H₄³⁺ as a rectangle, lowest π state: a lower bound from the local energy of a combination of Slater functions

An electron moves around these fixed nuclei, with positions (x, y, z) in bohr:
  1: charge 1 at (1.12, 0.8, 0)
  2: charge 1 at (1.12, −0.8, 0)
  3: charge 1 at (−1.12, 0.8, 0)
  4: charge 1 at (−1.12, −0.8, 0)
E is the lowest level that is odd in z. In atomic units, without the constant repulsion between the nuclei, H = −∇²/2 + V, where V is the sum over the nuclei of −(charge)/(distance from the nucleus). The lowest such state is χ = z times a positive function, as it has no nodes beyond those that its symmetry forces. Since ∇²χ = 0, ∇²(χf) = χΔf, where Δf = ∇²f + 2∇χ·∇f/χ.
A variational calculation with many Gaussians gives E ≈ −1.2027 (computed). The task is to prove a lower bound without a basis set.

Terms that are alike share a coefficient, and are written as sums:
  Σ is over all the nuclei
  Σ_K is over the pairs (1, 2) and (3, 4), 1.6 apart
  Σ_L is over the pairs (1, 3) and (2, 4), 2.2 apart
  Σ_M is over the pairs (1, 4) and (2, 3), 2.8 apart
Inside a sum, a is the electron's distance from the first nucleus and b from the second. So |∇a| = 1 and Δa = 4/a, and c = ∇a·∇b is the cosine of the angle between the directions to the two nuclei. Also r² = x² + y² + z².

For a positive function P, which may have cusps but no kink across a surface, the local energy of φ = χP is
  W = Hφ/φ = V − ΔP/(2P).
For any state ψ of this symmetry, integration by parts gives ⟨ψ|H − W|ψ⟩ = ∫|∇ψ − ψ∇φ/φ|²/2 ≥ 0, so E ≥ inf W (Barta's inequality). If P is a linear combination of fixed functions, W ≥ a given bound is one linear constraint on the coefficients for each point, so the best bound comes from linear programs, and needs no integrals. Only a few constraints are active. Adding a multiple of f to P changes W at the rate ((V − W)f − Δf/2)/P. The sum of these rates, weighted by the active constraints' Lagrange multipliers, is the rate at which the best bound starts to change, so it gives the coefficient's sign. The exception is an f that outgrows P far away, as a negative coefficient would then make P negative. Limits are for ε → 0⁺. Where W diverges, the constraint is that its leading coefficient is not negative, and the rates are those of that coefficient. The rates use the printed coefficients. Multipliers and optimized values are only computed. The multipliers add up to 1, apart from those where W diverges, and negligible ones are left out. “Proved” means that P > 0 and W ≥ the bound were verified for all configurations by interval arithmetic on boxes, with 1/r as a coordinate far away, and with each pole bounded through its coefficient. Proved bounds are rounded down, and the gaps and their percentages come from the bounds and E as printed.

Far away, W tends to −k²/2 if P falls off as exp(−kr), so the bound can only approach E if k ≤ √(−2E) ≈ 1.55. Start with equal orbitals on all the nuclei, P = Σ(exp(−1.4a)). At a nucleus, W has a pole with coefficient 2.8/P minus the charge. For one nucleus of each kind:
  nucleus 1: P ≈ 1.171, coefficient 1.391
No pole is negative, and E ≥ −1.86 is proved, which leaves a gap of 0.66 to the computed E. W is lowest at (0, 0, 0), 1.4 from nuclei 1, 2, 3 and 4, which is constraint (1).

Each new term comes from a scan of simple ones, with exponents and constants sized from the variational calculation. Every candidate in turn is added, with all the coefficients roughly optimized, and is set aside if that fails or makes them very large. One of the rest is picked by how close its bound comes to the computed E, with a penalty for a long formula. The other candidates shown are sampled afterwards, favouring those that gain, but leaving out any that beat it or nearly tie. Pairs of the candidates shown are tried too, though some may be skipped. A pair is kept only if it looks clearly better than those tried that include the term picked and have no tiny coefficient. The search also tries dropping a term that it added earlier. These tries are reported only when they are adopted.

Round 1. About 80 candidates are tried for a term βf, including these:
  f = Σ(a exp(−1.4a)), Δf = Σ((4/a − 8.4 + 1.96a) exp(−1.4a)). It outgrows P far away, so β ≥ 0.
  f = z² exp(−2√(3 + r²)), Δf = (6 + 4r²z²/(3 + r²) + 2r²z²/((3 + r²)√(3 + r²)) − 18z²/√(3 + r²)) exp(−2√(3 + r²)).
  f = Σ_M(exp(−0.7a − 0.7b)), Δf = Σ_M((−2.8/a − 2.8/b + 0.98(1 + c)) exp(−0.7a − 0.7b)).
  f = exp(−1.4√(3 + r²)), Δf = (1.96r²/(3 + r²) + 1.4r²/((3 + r²)√(3 + r²)) − 7/√(3 + r²)) exp(−1.4√(3 + r²)).
  f = Σ_M(ab exp(−2a − 2b)), Δf = Σ_M((4a/b + 4b/a − 12a − 12b + 2c + 8ab − 4ac − 4bc + 8abc) exp(−2a − 2b)).
With all the coefficients optimized again:
  f | rate at (1) | best β | bound
  Σ(a exp(−1.4a)) | −0.053 | no gain (meaning under about 1% of what is left to gain)
  z² exp(−2√(3 + r²)) | −0.16 | −0.97 | −1.70
  Σ_M(exp(−0.7a − 0.7b)) | 0.49 | 5.1 | −1.26
  exp(−1.4√(3 + r²)) | 0.15 | 5.8 | −1.46
  Σ_M(ab exp(−2a − 2b)) | 0.084 | 11 | −1.54
Keep Σ_M(exp(−0.7a − 0.7b)), so that P = Σ(exp(−1.4a)) + β Σ_M(exp(−0.7a − 0.7b)).
With β = 5, E ≥ −1.263 is proved, which leaves a gap of 0.060.
At the optimum, the active constraint is:
  (1) (1.3, 0, 1.2), 1.5 from nuclei 1 and 2: multiplier 1

Round 2. About 80 candidates are tried for a term γf, including these:
  f = Σ_M((a − b)² exp(−0.7a − 0.7b)), Δf = Σ_M((8(a − b)/a − 2.8(a − b)²/a − 8(a − b)/b − 2.8(a − b)²/b + 4(1 − c) + 0.98(1 + c)(a − b)²) exp(−0.7a − 0.7b)).
  f = Σ_L((a + b) exp(−0.7a − 0.7b)), Δf = Σ_L((4/a − 2.8(a + b)/a + 4/b − 2.8(a + b)/b − 2.8(1 + c) + 0.98(1 + c)(a + b)) exp(−0.7a − 0.7b)). It outgrows P far away, so γ ≥ 0.
  f = Σ(a exp(−2a)), Δf = Σ((4/a − 12 + 4a) exp(−2a)).
  f = Σ_M((a² − b²) exp(−2a) + (b² − a²) exp(−2b)), Δf = Σ_M((−16a + 8b²/a + 4a² − 4b² + 8bc) exp(−2a) + (8a²/b − 16b − 4a² + 8ac + 4b²) exp(−2b)).
  f = Σ_L((a − b) exp(−1.4a) + (b − a) exp(−1.4b)), Δf = Σ_L((4/a − 4/b − 8.4 + 5.6b/a + 1.96a − 1.96b + 2.8c) exp(−1.4a) + (−4/a + 4/b − 8.4 + 5.6a/b − 1.96a + 1.96b + 2.8c) exp(−1.4b)).
  f = Σ_M(exp(−0.7a − 1.4b) + exp(−1.4a − 0.7b)), Δf = Σ_M((−2.8/a − 5.6/b + 2.45 + 1.96c) exp(−0.7a − 1.4b) + (−5.6/a − 2.8/b + 2.45 + 1.96c) exp(−1.4a − 0.7b)).
With all the coefficients optimized again:
  f | rate at (1) | best γ | bound
  Σ_M((a − b)² exp(−0.7a − 0.7b)) | 0.052 | 0.37 | −1.252
  Σ_L((a + b) exp(−0.7a − 0.7b)) | −0.061 | no gain
  Σ(a exp(−2a)) | 0.047 | 0.58 | −1.248
  Σ_M((a² − b²) exp(−2a) + (b² − a²) exp(−2b)) | 0.40 | 0.023 | −1.253
  Σ_L((a − b) exp(−1.4a) + (b − a) exp(−1.4b)) | −0.091 | no gain
  Σ_M(exp(−0.7a − 1.4b) + exp(−1.4a − 0.7b)) | −0.0032 | no gain
Keep Σ(a exp(−2a)), so that P = Σ(exp(−1.4a)) + β Σ_M(exp(−0.7a − 0.7b)) + γ Σ(a exp(−2a)).
With γ = 0.6 and β = 7.2, E ≥ −1.249 is proved, which leaves a gap of 0.046.
At the optimum, the active constraints are:
  (1) (0.9, 0, 1.8), 2.0 from nuclei 1 and 2: multiplier 0.74
  (2) (1.4, 0, 0), 0.85 from nuclei 1 and 2: multiplier 0.26

Round 3. About 80 candidates are tried for a term δf, including these:
  f = Σ_K(exp(−2a − 2b)), Δf = Σ_K((−8/a − 8/b + 8 + 8c) exp(−2a − 2b)).
  f = Σ(exp(−1.4a)/(5 + a)), Δf = Σ((−5.6/(a(5 + a)) + 1.96/(5 + a) − 4/(a(5 + a)²) + 2.8/(5 + a)² + 2/(5 + a)³) exp(−1.4a)).
  f = Σ_L(exp(−0.7a − 1.4b) + exp(−1.4a − 0.7b)), Δf = Σ_L((−2.8/a − 5.6/b + 2.45 + 1.96c) exp(−0.7a − 1.4b) + (−5.6/a − 2.8/b + 2.45 + 1.96c) exp(−1.4a − 0.7b)).
  f = r² exp(−1.4√(3 + r²)), Δf = (10 + 1.96r⁴/(3 + r²) + 1.4r⁴/((3 + r²)√(3 + r²)) − 12.6r²/√(3 + r²)) exp(−1.4√(3 + r²)). It outgrows P far away, so δ ≥ 0.
  f = Σ_M((a + b) exp(−0.7a − 0.7b)), Δf = Σ_M((4/a − 2.8(a + b)/a + 4/b − 2.8(a + b)/b − 2.8(1 + c) + 0.98(1 + c)(a + b)) exp(−0.7a − 0.7b)). It outgrows P far away, so δ ≥ 0.
  f = Σ_K(exp(−0.7a − 0.7b)), Δf = Σ_K((−2.8/a − 2.8/b + 0.98(1 + c)) exp(−0.7a − 0.7b)).
  f = Σ_K(exp(−1.4b)/(2 + a) + exp(−1.4a)/(2 + b)), Δf = Σ_K((−5.6/(a(2 + b)) + 1.96/(2 + b) − 4/(b(2 + b)²) + 2.8c/(2 + b)² + 2/(2 + b)³) exp(−1.4a) + (−5.6/(b(2 + a)) + 1.96/(2 + a) − 4/(a(2 + a)²) + 2.8c/(2 + a)² + 2/(2 + a)³) exp(−1.4b)).
With all the coefficients optimized again:
  f | rates at (1), (2) | weighted sum | best δ | bound
  Σ_K(exp(−2a − 2b)) | −0.0017, 0.11 | 0.027 | 0.28 | −1.245
  Σ(exp(−1.4a)/(5 + a)) | −0.00665, 0.0234 | 0.0012 | 2.1 | −1.248
  Σ_L(exp(−0.7a − 1.4b) + exp(−1.4a − 0.7b)) | −0.017, −0.0057 | −0.014 | no gain
  r² exp(−1.4√(3 + r²)) | −0.0062, −0.086 | −0.027 | no gain
  Σ_M((a + b) exp(−0.7a − 0.7b)) | 0.046, −0.19 | −0.015 | no gain
  Σ_K(exp(−0.7a − 0.7b)) | 0.00054, 0.17 | 0.045 | 0.11 | −1.246
  Σ_K(exp(−1.4b)/(2 + a) + exp(−1.4a)/(2 + b)) | −0.010, 0.15 | 0.032 | 0.17 | −1.246
Keep Σ_K(exp(−2a − 2b)), so that P = Σ(exp(−1.4a)) + β Σ_M(exp(−0.7a − 0.7b)) + γ Σ(a exp(−2a)) + δ Σ_K(exp(−2a − 2b)).
With δ = 0.3, γ = 0.7 and β = 8.7, E ≥ −1.246 is proved, which leaves a gap of 0.043.
At the optimum, the active constraints are:
  (1) (1.4, 0, 1.7), 1.9 from nuclei 1 and 2: multiplier 0.98
  (2) (1.6, 0, 0), 0.93 from nuclei 1 and 2: multiplier 0.02
  (3) (1.12 + ε, 0.8, 0), on nucleus 1: the coefficient of 1/ε in W, multiplier 0.013

Round 4. So far k = 1.4. Try other values in P = Σ(exp(−ka)) + β Σ_M(exp(−0.5ka − 0.5kb)) + γ Σ(a exp(−2a)) + δ Σ_K(exp(−2a − 2b)), optimizing the coefficients for each:
  k = 1.1: set aside (meaning that the optimization failed, or made a coefficient far larger)
  k = 1.2: set aside
  k = 1.3: set aside
  k = 1.4: −1.245
  k = 1.5: −1.289
So k stays at 1.4.

Round 5. About 80 candidates are tried for a term ηf, including these:
  f = Σ_M((a + b)² exp(−0.7a − 0.7b)), Δf = Σ_M((8(a + b)/a − 2.8(a + b)²/a + 8(a + b)/b − 2.8(a + b)²/b + 4(1 + c) − 5.6(1 + c)(a + b) + 0.98(1 + c)(a + b)²) exp(−0.7a − 0.7b)). It outgrows P far away, so η ≥ 0.
  f = Σ_K((a + b)² exp(−0.7a − 0.7b)), Δf = Σ_K((8(a + b)/a − 2.8(a + b)²/a + 8(a + b)/b − 2.8(a + b)²/b + 4(1 + c) − 5.6(1 + c)(a + b) + 0.98(1 + c)(a + b)²) exp(−0.7a − 0.7b)). It outgrows P far away, so η ≥ 0.
  f = Σ_M(b exp(−1.4a) + a exp(−1.4b)), Δf = Σ_M((4/b − 5.6b/a + 1.96b − 2.8c) exp(−1.4a) + (4/a − 5.6a/b + 1.96a − 2.8c) exp(−1.4b)). It outgrows P far away, so η ≥ 0.
  f = Σ(a exp(−4a)), Δf = Σ((4/a − 24 + 16a) exp(−4a)).
  f = Σ_L(b² exp(−1.4a) + a² exp(−1.4b)), Δf = Σ_L((10 − 5.6b²/a + 1.96b² − 5.6bc) exp(−1.4a) + (10 − 5.6a²/b + 1.96a² − 5.6ac) exp(−1.4b)). It outgrows P far away, so η ≥ 0.
  f = Σ_L(ab exp(−0.7a − 0.7b)), Δf = Σ_L((4a/b + 4b/a − 1.4a(3 + c) − 1.4b(3 + c) + 2c + 0.98ab(1 + c)) exp(−0.7a − 0.7b)). It outgrows P far away, so η ≥ 0.
  f = Σ_M(ab exp(−a − b)), Δf = Σ_M((4a/b + 4b/a − 6a − 6b + 2c + 2ab − 2ac − 2bc + 2abc) exp(−a − b)).
With all the coefficients optimized again:
  f | rates at (1), (2), (3) | weighted sum | best η | bound
  Σ_M((a + b)² exp(−0.7a − 0.7b)) | 0.097, −0.98, −0.72 | 0.066 | no gain
  Σ_K((a + b)² exp(−0.7a − 0.7b)) | 0.0471, −1.73, −0.824 | 0.00085 | no gain
  Σ_M(b exp(−1.4a) + a exp(−1.4b)) | −0.0050, 0.16, 1.4 | 0.017 | no gain
  Σ(a exp(−4a)) | −0.0070, 0.021, −0.64 | −0.015 | −2.1 | −1.235
  Σ_L(b² exp(−1.4a) + a² exp(−1.4b)) | 0.22, 1.0, 2.6 | 0.27 | no gain
  Σ_L(ab exp(−0.7a − 0.7b)) | 0.017, −0.29, −0.37 | 0.0061 | no gain
  Σ_M(ab exp(−a − b)) | 0.018, −0.052, −0.14 | 0.015 | 0.41 | −1.240
Keep Σ(a exp(−4a)), so that P = Σ(exp(−1.4a)) + β Σ_M(exp(−0.7a − 0.7b)) + γ Σ(a exp(−2a)) + δ Σ_K(exp(−2a − 2b)) + η Σ(a exp(−4a)).
With η = −2, δ = 1.4, γ = 0.2 and β = 7, E ≥ −1.236 is proved, which leaves a gap of 0.033.

So far, P = Σ(exp(−1.4a)) + 7 Σ_M(exp(−0.7a − 0.7b)) + 0.2 Σ(a exp(−2a)) + 1.4 Σ_K(exp(−2a − 2b)) − 2 Σ(a exp(−4a))
gives E ≥ −1.236. The gap is 2.8% of the binding energy, −E.

The search went further. Those steps are left out, as each gained little or was not proved, but they did lead to a better bound. The best one proved is E ≥ −1.233, which leaves a gap of 0.030, and comes from
  P = Σ(exp(−1.4a)) + 5.6 Σ_M(exp(−0.7a − 0.7b)) + 1.2 Σ_K(exp(−2a − 2b)) − 2.1 Σ(a exp(−4a)) − 2.7 Σ_M(ab exp(−2a − 2b)).